A correlation in the four-state Potts antiferromagnet on the hyperhoneycomb lattice

The infinite hyperhoneycomb lattice has sites A, B, C and D in each cell (x,y,z). The bonds are A–B, A–B(0,−1,0), A–D(0,0,−1), B–C, C–D, C–D(−1,0,0) and their translates, where a bare letter means cell 0. Each site has one of the colours a, b, c, d, and δᵢⱼ is 1 for equal colours and 0 otherwise. The Boltzmann weight has a factor (1/8)^δᵢⱼ for each bond. Bound ⟨δᵢⱼ⟩ on sites C and D, averaged over the lattice's symmetries, in any periodic Gibbs state.

Bounds are rounded outwards (lower ones down, upper ones up), and the gaps between them come from the printed numbers.

Averaging over lattice symmetries and permuting the colours keeps a state Gibbs. In a Gibbs state any finite set of free sites has Boltzmann probabilities given its boundary (the Dobrushin–Lanford–Ruelle equations), but the boundary's distribution is unknown. So any quantity's average lies between its least and greatest conditional mean, and terms that average to zero by symmetry may be added to it first. The tables give these conditional means, with one boundary state for each distinct row of means, and in each ⟨X⟩ is the wanted average.

Let site 0 = A be free, with the boundary 1 = B, 2 = B(0,−1,0), 3 = D(0,0,−1). Take X = (δ₀₁ + δ₀₂)/2.
boundary | odds a:b:c:d | X
aaa | 1:512:512:512 | 1/1537
aab | 1:8:64:64 | 1/137
aba | 1:8:64:64 | 9/274
abc | 1:1:1:8 | 1/11
X is least at aaa, so ⟨X⟩ ≥ 1/1537. X is greatest at abc, so ⟨X⟩ ≤ 1/11.

Let sites 0 = B(0,−1,0) and 1 = A be free, with the boundary 2 = A(0,−1,0), 3 = C(0,−1,0), 4 = B, 5 = D(0,0,−1). Take X = δ₀₁ and Y = (δ₀₂ + δ₁₄)/2. By symmetry ⟨X⟩ = ⟨Y⟩.
boundary | X | Y | X − (2/5)(X − Y) | X + (1/3)(X − Y)
aaaa | 0.058 | 0.007 | 0.038 | 0.075
aaab | 0.054 | 31/747 | 0.049 | 0.058
aaba | 0.054 | 0.031 | 0.045 | 0.062
aabb | 0.03470 | 0.00457 | 0.02265 | 0.045
aabc | 9/323 | 74/2907 | 0.027 | 0.029
abab | 65/841 | 137/1682 | 0.079 | 383/5046
abac | 1/25 | 0.068 | 0.051 | 0.031
abbc | 1/25 | 1/18 | 0.046 | 0.035
abcb | 1/25 | 88/2025 | 0.041 | 0.039
abcd | 1/74 | 11/296 | 0.023 | 0.006
X − (2/5)(X − Y) is least at aabb, so ⟨X⟩ ≥ 0.0226. X + (1/3)(X − Y) is greatest at abab, so ⟨X⟩ ≤ 383/5046.

Let sites 0 = A, 1 = B and 2 = A(0,1,0) be free, with the boundary 3 = B(0,−1,0), 4 = D(0,0,−1), 5 = C, 6 = B(0,1,0), 7 = D(0,1,−1). Take X = (δ₀₁ + δ₁₂)/2 and Y = (δ₀₃ + δ₂₆)/2. By symmetry ⟨X⟩ = ⟨Y⟩.
boundary | X | Y | X − (1/6)(X − Y)
aaaaa | 0.054 | 0.007 | 0.046
aaaab | 0.0526 | 0.0393 | 0.050
aaaba | 0.053 | 0.031 | 0.049
aaabb | 0.046 | 0.006 | 0.039
aaabc | 0.043 | 0.028 | 0.041
aabaa | 0.0306 | 0.0041 | 0.0262
aabab | 0.038 | 0.026 | 0.036
aabac | 0.030 | 81/3425 | 0.029
aabba | 0.038 | 0.037 | 0.038
aabbc | 0.047 | 0.040 | 0.046
aabca | 0.0296 | 0.0269 | 0.029
aabcb | 0.047 | 0.032 | 0.045
aabcc | 0.0378 | 0.0049 | 0.032
aabcd | 0.0379 | 0.0286 | 0.036
abaab | 0.043 | 0.069 | 0.047
abaac | 0.055702 | 0.074 | 0.059
ababa | 0.043 | 0.057 | 0.045
ababc | 0.038 | 0.057 | 0.041
abaca | 0.055702 | 0.066 | 0.057
abacb | 0.038 | 0.062 | 0.042
abacd | 74/1507 | 18/275 | 0.052
abbab | 0.0427 | 0.0460 | 0.043
abbac | 0.038 | 0.046 | 0.039
abbca | 0.038 | 0.051 | 0.040
abbcb | 0.055702 | 0.059 | 0.056
abbcd | 74/1507 | 0.058 | 0.051
abcab | 0.02305 | 81/1850 | 0.027
abcad | 0.032 | 0.046 | 0.034
abcbd | 0.032 | 0.050 | 0.035
abcdb | 0.032 | 0.054 | 0.036
X − (1/6)(X − Y) is least at aabaa, so ⟨X⟩ ≥ 0.0262. X is greatest at abaac, abaca and abbcb, so ⟨X⟩ ≤ 0.0558.

Using every such identity gives a linear program for the boundary states' probabilities. Each row below adds one set of free sites, which replaces any that it contains. Gaps are relative to |⟨δᵢⱼ⟩ − 1/4|, the distance from random states, which is 0.211 at the last row's midpoint.
region added | unknowns | ⟨δᵢⱼ⟩ ≥ | ⟨δᵢⱼ⟩ ≤ | gap | time
each single site | 4 | 0.0006 | 0.091 | 43% | 0.02 s
B(0,−1,0), A | 11 | 0.022 | 0.076 | 26% | 0.02 s
D(0,0,−1), A | 18 | 0.022 | 0.076 | 26% | 0.03 s
A, B, A(0,1,0) | 38 | 0.026 | 0.056 | 14% | 0.07 s
B(0,−1,0), C(0,−1,0), A | 66 | 0.027 | 0.049 | 10% | 0.2 s
B(0,−1,0), A, B, A(0,1,0) | 142 | 0.030 | 0.048 | 8.5% | 1 s

In row 5, the range is [0.023, 0.061] from one region and its own symmetries alone, the same with identities between single sites and [0.027, 0.049] with those between pairs. With the weight (1/8)^(δᵢⱼ) changed to w^(δᵢⱼ), row 5 gives [0.013, 0.029] at w = 1/15, [0.048, 0.072] at w = 1/5 and [0.088, 0.107] at w = 1/3.